The vorticity at which a superconducting disc nucleates in a non-uniform field

The linearized Ginzburg–Landau operator H = (−i∇ − A)² − 6r² acts on the continuum disc r < 1, with ∂ψ/∂r = 0 at r = 1. The field is B = 6 + 12r², plus a line of 0.5 flux quanta at the centre, where ψ vanishes, so A_φ = 0.5/r + 3r + 3r³. Which angular factor e^(imφ) has the lowest level E, and what is E?

Bounds, including those on the potential, are rounded outwards (lower ones down, upper ones up). Gaps come from the printed numbers.

The enclosed flux is Φ = 0.5 + 3r² + 3r⁴ quanta, and sector m has the potential (m − Φ)²/r² − 6r². Since 0.5 ≤ Φ ≤ 6.5, any m < 0 or m > 7 has a higher potential everywhere than the nearer of those two, and can't be lowest. Put x = r² and write the radial function as r^|m − 0.5| f(x). For f > 0 obeying the boundary conditions, a sector's lowest level lies within the range of Hf/f (Barta). When its numerator and denominator are expanded in x^j(1 − x)^(n − j), with n the larger degree, Hf/f is a weighted mean of the ratios of their coefficients. Numerical solutions suggest separating the sectors at 2.67.

The potential alone exceeds 5.9 for m = 0.

m = 3: Hf = −4x f″ − 14f′ − (15 + 12x − 18x² − 9x³)f, with f′(1) = −(5/4)f(1).
  f = 631 − 795x + 178x² + 274x³ − 162x⁴ − 14x⁵ + 36x⁶ − 8x⁷, f′ = −795 + 356x + 822x² − 648x³ − 70x⁴ + 216x⁵ − 56x⁶,
  Hf/f = (1665 − 2055x + 144x² + 1971x³ − 2709x⁴ + 1344x⁵ + 1306x⁶ − 2022x⁷ + 618x⁸ + 180x⁹ − 72x¹⁰)/(631 − 795x + 178x² + 274x³ − 162x⁴ − 14x⁵ + 36x⁶ − 8x⁷).
The ratios are 1665/631 ≈ 2.64, 14595/5515 ≈ 2.65, 56574/21418 ≈ 2.64, 128943/48798 ≈ 2.64, 192150/72470 ≈ 2.65, 195195/73578 ≈ 2.65, 137176/51926 ≈ 2.64, 66691/25254 ≈ 2.64, 21561/8135 ≈ 2.65, 4144/1575 ≈ 2.63, 370/140 ≈ 2.64, all below 2.67.

m = 1: Hf = −4x f″ − 6f′ − (3 − 18x² − 9x³)f, with f′(1) = −(1/4)f(1).
  f = 10 − 11x + 5x², f′ = −11 + 10x,
  Hf/f = (36 − 67x + 165x² − 108x³ − 9x⁴ + 45x⁵)/(10 − 11x + 5x²).
The ratios are 36/10 ≈ 3.60, 113/39 ≈ 2.90, 257/61 ≈ 4.21, 345/49 ≈ 7.04, 182/21 ≈ 8.67, 62/4 ≈ 15.50, all above 2.67.

m = 2: Hf = −4x f″ − 10f′ − (9 + 6x − 18x² − 9x³)f, with f′(1) = −(3/4)f(1).
  f = 15 − 20x + 10x² − x³, f′ = −20 + 20x − 3x²,
  Hf/f = (65 − 190x + 354x² − 276x³ + 6x⁴ + 72x⁵ − 9x⁶)/(15 − 20x + 10x² − x³).
The ratios are 65/15 ≈ 4.33, 200/70 ≈ 2.86, 379/135 ≈ 2.81, 540/139 ≈ 3.88, 377/82 ≈ 4.60, 112/27 ≈ 4.15, 22/4 ≈ 5.50, all above 2.67.

m = 4: Hf = −4x f″ − 18f′ − (21 + 18x − 18x² − 9x³)f, with f′(1) = −(7/4)f(1).
  f = 595 − 783x + 177x² + 271x³ − 171x⁴ − 4x⁵ + 30x⁶ − 7x⁷, f′ = −783 + 354x + 813x² − 684x³ − 20x⁴ + 180x⁵ − 49x⁶,
  Hf/f = (1599 − 2055x − 51x² + 2904x³ − 4468x⁴ + 2793x⁵ + 861x⁶ − 2004x⁷ + 630x⁸ + 144x⁹ − 63x¹⁰)/(595 − 783x + 177x² + 271x³ − 171x⁴ − 4x⁵ + 30x⁶ − 7x⁷).
The ratios are 1599/595 ≈ 2.687, 13935/5167 ≈ 2.697, 53409/19905 ≈ 2.683, 120396/44899 ≈ 2.681, 177602/65860 ≈ 2.697, 178131/65855 ≈ 2.705, 122736/45612 ≈ 2.691, 58054/21678 ≈ 2.678, 18225/6788 ≈ 2.685, 3408/1269 ≈ 2.686, 290/108 ≈ 2.685, all above 2.67.

m = 5: Hf = −4x f″ − 22f′ − (27 + 24x − 18x² − 9x³)f, with f′(1) = −(9/4)f(1).
  f = 29 − 46x + 26x² − 5x³, f′ = −46 + 52x − 15x²,
  Hf/f = (229 − 806x + 1374x² − 1056x³ + 174x⁴ + 144x⁵ − 45x⁶)/(29 − 46x + 26x² − 5x³).
The ratios are 229/29 ≈ 7.90, 568/128 ≈ 4.44, 779/231 ≈ 3.37, 960/219 ≈ 4.38, 625/116 ≈ 5.39, 164/33 ≈ 4.97, 14/4 ≈ 3.50, all above 2.67.

m = 6: Hf = −4x f″ − 26f′ − (33 + 30x − 18x² − 9x³)f, with f′(1) = −(11/4)f(1).
  f = 34 − 54x + 29x² − 5x³, f′ = −54 + 58x − 15x²,
  Hf/f = (282 − 978x + 1785x² − 1371x³ + 186x⁴ + 171x⁵ − 45x⁶)/(34 − 54x + 29x² − 5x³).
The ratios are 282/34 ≈ 8.29, 714/150 ≈ 4.76, 1125/269 ≈ 4.18, 1629/251 ≈ 6.49, 1233/129 ≈ 9.56, 372/35 ≈ 10.63, 30/4 ≈ 7.50, all above 2.67.

m = 7: Hf = −4x f″ − 30f′ − (39 + 36x − 18x² − 9x³)f, with f′(1) = −(13/4)f(1).
  f = 38 − 59x + 29x² − 4x³, f′ = −59 + 58x − 12x²,
  Hf/f = (288 − 1039x + 2133x² − 1608x³ + 135x⁴ + 189x⁵ − 36x⁶)/(38 − 59x + 29x² − 4x³).
The ratios are 288/38 ≈ 7.58, 689/169 ≈ 4.08, 1258/304 ≈ 4.14, 2294/282 ≈ 8.13, 2039/142 ≈ 14.36, 700/37 ≈ 18.92, 62/4 ≈ 15.50, all above 2.67.

So the ground state has m = 3. Polynomials fitted to flatten Hf/f about the numerical energies, checked exactly, for it and for m = 4, which lies about 0.0440 higher:
degree | E ≥ | E ≤ | m = 4 level ≥ | ≤ | E's gap/splitting | seconds
3 | 1.9 | 3.5 | 1.6 | 3.9 | 36 | 0.01
4 | 2.44 | 2.83 | 2.45 | 2.92 | 8.9 | 0.02
6 | 2.6400 | 2.6477 | 2.682 | 2.694 | 0.18 | 0.02
8 | 2.64380 | 2.64392 | 2.68779 | 2.68792 | 0.0027 | 0.02
11 | 2.64385750 | 2.64385770 | 2.68785643 | 2.68785664 | 4.5e-6 | 0.04

The candidate sectors' lowest levels are about 13.998 (m = 0), 5.771 (m = 1), 3.963 (m = 2), 2.644 (m = 3), 2.688 (m = 4), 4.457 (m = 5), 8.113 (m = 6) and 13.738 (m = 7). The commutator bound H ≥ B − 6r² would claim 6, which is false here: it omits a boundary term.

The lowest sector as B is scaled, with the flux line fixed:
factor | m | lower | upper
0.3 | 1 | −2.1591 | −2.1590
0.55 | 2 | −0.6481 | −0.6480
0.85 | 3 | 1.3598 | 1.3599
1 | 3 | 2.6438 | 2.6439
1.1 | 4 | 3.2445 | 3.2446